Counting the bound states of a sech-type well in four-dimensional hyperbolic space

(a) A particle in four-dimensional hyperbolic space of curvature −1 has H = −∇² + V with V = −8 sech²r + 4 sech⁴r (ħ²/2m = 1), where r is the distance from a fixed point. How many levels E₀ < E₁ < … lie below the continuum among radial states? Also enclose the highest of them.
(b) As in (a), with V = −12 sech²r + 4 sech⁴r.

Bounds are rounded outwards (lower ones down, upper ones up). Gaps and percentages come from the rounded numbers as printed.

(a) All levels below are those among radial states. Here ∇²ψ = ψ″ + 3ψ′ coth r, with weight sinh³r. Put y = sech²r ∈ (0, 1], so that y′ = −2y tanh r, tanh²r = 1 − y and V = 4y² − 8y. The continuum starts at 9/4, which is also the min–max value of any level that doesn't exist.

The Pöschl–Teller potential V₀ = −12y has levels eₙ = 9/4 − (3/2 − 2n)² for n < 3/4, and a continuum from 9/4. Since
  V − V₀ = 4y + 4y² ≥ 0
min–max gives E₁ ≥ 9/4. So there is at most one level among radial states.

Take ψ = (1 − y/6)φ with φ = sech²r, so that ψ′/φ = (2y/3 − 2) tanh r. Averaging over the normalized φ², ⟨yⁿ⁺¹⟩/⟨yⁿ⟩ = (2n + 1)/(2n + 5), so ⟨y⟩ = 1/5, ⟨y²⟩ = 3/35, ⟨y³⟩ = 1/21 and ⟨y⁴⟩ = 1/33. Then
  norm = ⟨1 − y/3 + y²/36⟩ = 1 − 1/15 + 1/420 = 131/140
  kinetic = ⟨4 − 20y/3 + 28y²/9 − 4y³/9⟩ = 4 − 4/3 + 4/15 − 4/189 = 2752/945
  potential = ⟨−8y + 20y²/3 − 14y³/9 + y⁴/9⟩ = −8/5 + 4/7 − 2/27 + 1/297 = −3809/3465
and E₀ ≤ (2752/945 − 3809/3465)/(131/140) = 75380/38907 < 1.9375. That is below 9/4, so the count among radial states is exactly one.

For real W(r), integrating ‖ψ′ + Wψ‖² by parts gives H = A†A + U, with A = d/dr + W and U = V + div W − W², where div W = W′ + 3W coth r. As A†A ≥ 0, E₀ ≥ inf U, and a number lies under U if the difference can be written with no negative term. With W = a tanh r, U = 3a − a² + (a² + a − 8)y + 4y², and inf U is largest near a = 2.05. For W = 2 tanh r,
  div W = 6 + 2y and W² = 4 − 4y
  U = 2 − 2y + 4y²
  U − 7/4 = 1/4 − 2y + 4y² = 4(y − 1/4)² ≥ 0
so E₀ ≥ 7/4 = 1.75.

So 1.7500 ≤ E₀ ≤ 1.9375, a gap of 60% of its binding energy (0.314). Numerically (uncertified) E₀ ≈ 1.93575. On the same scale the lower bound misses it by 59%, and the upper by 0.56%.

(b) Put y = sech²r ∈ (0, 1], so that y′ = −2y tanh r, tanh²r = 1 − y and V = 4y² − 12y.

The Pöschl–Teller potential V₀ = −12y has levels eₙ = 9/4 − (3/2 − 2n)² for n < 3/4, and a continuum from 9/4. Since
  V − V₀ = 4y² ≥ 0
min–max gives E₁ ≥ 9/4. So there is at most one level among radial states.

The state ψ = (sech r)^a has ⟨yⁿ⁺¹⟩/⟨yⁿ⟩ = (2a + 2n − 3)/(2a + 2n + 1), and kinetic energy 4a²/(2a + 1). So ⟨H⟩ = 4a²/(2a + 1) − 12(2a − 3)/(2a + 1) + 4(2a − 1)(2a − 3)/((2a + 1)(2a + 3)), which has a minimum near a = 2.57, and a = 5/2 gives E₀ ≤ 25/6 − 4 + 2/3 = 5/6 < 0.834. That is below 9/4, so the count among radial states is exactly one.

With W = a tanh r, U = 3a − a² + (a² + a − 12)y + 4y², and inf U is largest near a = 2.57. For W = (5/2) tanh r,
  div W = 15/2 + 5y/2 and W² = 25/4 − 25y/4
  U = 5/4 − 13y/4 + 4y²
  U − 7/12 = 2/3 − 13y/4 + 4y² = 4(y − 13/32)² + 5/768 ≥ 0
so E₀ ≥ 7/12 > 0.583.

So 0.583 ≤ E₀ ≤ 0.834, a gap of 18% of its binding energy (1.43). Numerically (uncertified) E₀ ≈ 0.8238. On the same scale the lower bound misses it by 17%, and the upper by 0.71%.